Casimir bounds for a Heisenberg magnet in a field on a star with three arms

Site i has spin sᵢ and spin vector Sᵢ (ħ = 1). Enclose the lowest eigenvalue E₀ of
  (a) H = S₁·S₂ + S₁·S₃ + S₁·S₄ − 2Σᵢ Sᵢᶻ, with all spins 3/2
  (b) H = S₁·S₂ + S₁·S₃ + S₁·S₄ − 4Σᵢ Sᵢᶻ, with all spins 3/2

(a) Giving each term its own lowest eigenvalue, E₀ ≥ −93/4. Larger blocks can do better, and the addition of angular momenta solves some of them.

If the spins of two groups of sites add up to p ≥ q, the scalar product of their spin vectors is at least −q(p + 1). Two groups of sites whose spins add up to p and q have, at total spin S, a scalar product of at least [S(S+1) − p(p+1) − q(q+1)]/2. When a block's field μ equals one of its allowed values of S, S(S+1)/2 − μS is least there. Allowing single bonds to take shares of the field, write H as the sum of the left sides in
  2(−S₂ᶻ) ≥ −3
  −S₃ᶻ ≥ −3/2
  −S₄ᶻ ≥ −3/2
  S₁·S₂ ≥ −(3/2)·(5/2) = −15/4
  S₁·S₃ − (S₁ + S₃)ᶻ ≥ (2 − 2·(15/4))/2 − 1 = −15/4
  S₁·S₄ − (S₁ + S₄)ᶻ ≥ −15/4
The shared terms add up: −1 − 1 = −2 for S₃ᶻ, S₄ᶻ, S₁ᶻ. So E₀ ≥ −69/4 = −17.25.

Allowing stars (a site with some of its neighbours), write H as the sum of the left sides in
  (1/2)S₁·(S₂ + S₃ + S₄) ≥ −(1/2)·(3/2)·(11/2) = −33/8
  (1/2)[S₁·(S₂ + S₃ + S₄) − 4(S₁ + S₂ + S₃ + S₄)ᶻ] ≥ (1/2)[(20 − 15/4 − 99/4)/2 − 16] = −81/8
Here 1/2 + 1/2 = 1 for S₁·S₂, S₁·S₃, S₁·S₄; −(1/2)·4 = −2 for S₁ᶻ, S₂ᶻ, S₃ᶻ, S₄ᶻ. So E₀ ≥ −57/4 = −14.25.

For an upper bound, take the state with
  S₂ + S₃ + S₄ (spin 9/2) and S₁ coupled to spin 3 up, with scalar product −33/4 and ⟨S₁ᶻ⟩ = −9/8, ⟨S₂ᶻ⟩ = ⟨S₃ᶻ⟩ = ⟨S₄ᶻ⟩ = 11/8
In a group of sites at its largest spin p, Sᵢ acts as sᵢ/p times the group's spin, and an inner bond gives sᵢsⱼ. The moments follow from a rule: if spins p and q are coupled to total spin S with Sᶻ = S, the first has the mean z component [S(S+1) + p(p+1) − q(q+1)]/(2S + 2). This gives ⟨H⟩ = −11/4 − 11/4 − 11/4 − 2·3 = −57/4 = −14.25. The bounds meet, so E₀ = −57/4 = −14.25.

(b) Term by term, E₀ ≥ −141/4.

Allowing single bonds to take shares of the field, write H as the sum of the left sides in
  3(−S₂ᶻ) ≥ −9/2
  3(−S₃ᶻ) ≥ −9/2
  2(−S₄ᶻ) ≥ −3
  S₁·S₂ − (S₁ + S₂)ᶻ ≥ −15/4
  S₁·S₃ − (S₁ + S₃)ᶻ ≥ −15/4
  S₁·S₄ − 2(S₁ + S₄)ᶻ ≥ (6 − 2·(15/4))/2 − 4 = −19/4
Here −3 − 1 = −4 for S₂ᶻ, S₃ᶻ; −2 − 1·2 = −4 for S₄ᶻ; −1 − 1 − 1·2 = −4 for S₁ᶻ. So E₀ ≥ −97/4 = −24.25.

Allowing stars, write H as the sum of the left sides in
  S₁·(S₂ + S₃ + S₄) − 4(S₁ + S₂ + S₃ + S₄)ᶻ ≥ (20 − 15/4 − 99/4)/2 − 16 = −81/4
Here −1·4 = −4 for S₁ᶻ, S₂ᶻ, S₃ᶻ, S₄ᶻ. So E₀ ≥ −81/4 = −20.25.

For an upper bound, take the state with
  S₂ + S₃ + S₄ (spin 9/2) and S₁ coupled to spin 4 up, with scalar product −17/4 and ⟨S₁ᶻ⟩ = −1/10, ⟨S₂ᶻ⟩ = ⟨S₃ᶻ⟩ = ⟨S₄ᶻ⟩ = 41/30
This gives ⟨H⟩ = −17/12 − 17/12 − 17/12 − 4·4 = −81/4 = −20.25. The bounds meet, so E₀ = −81/4 = −20.25.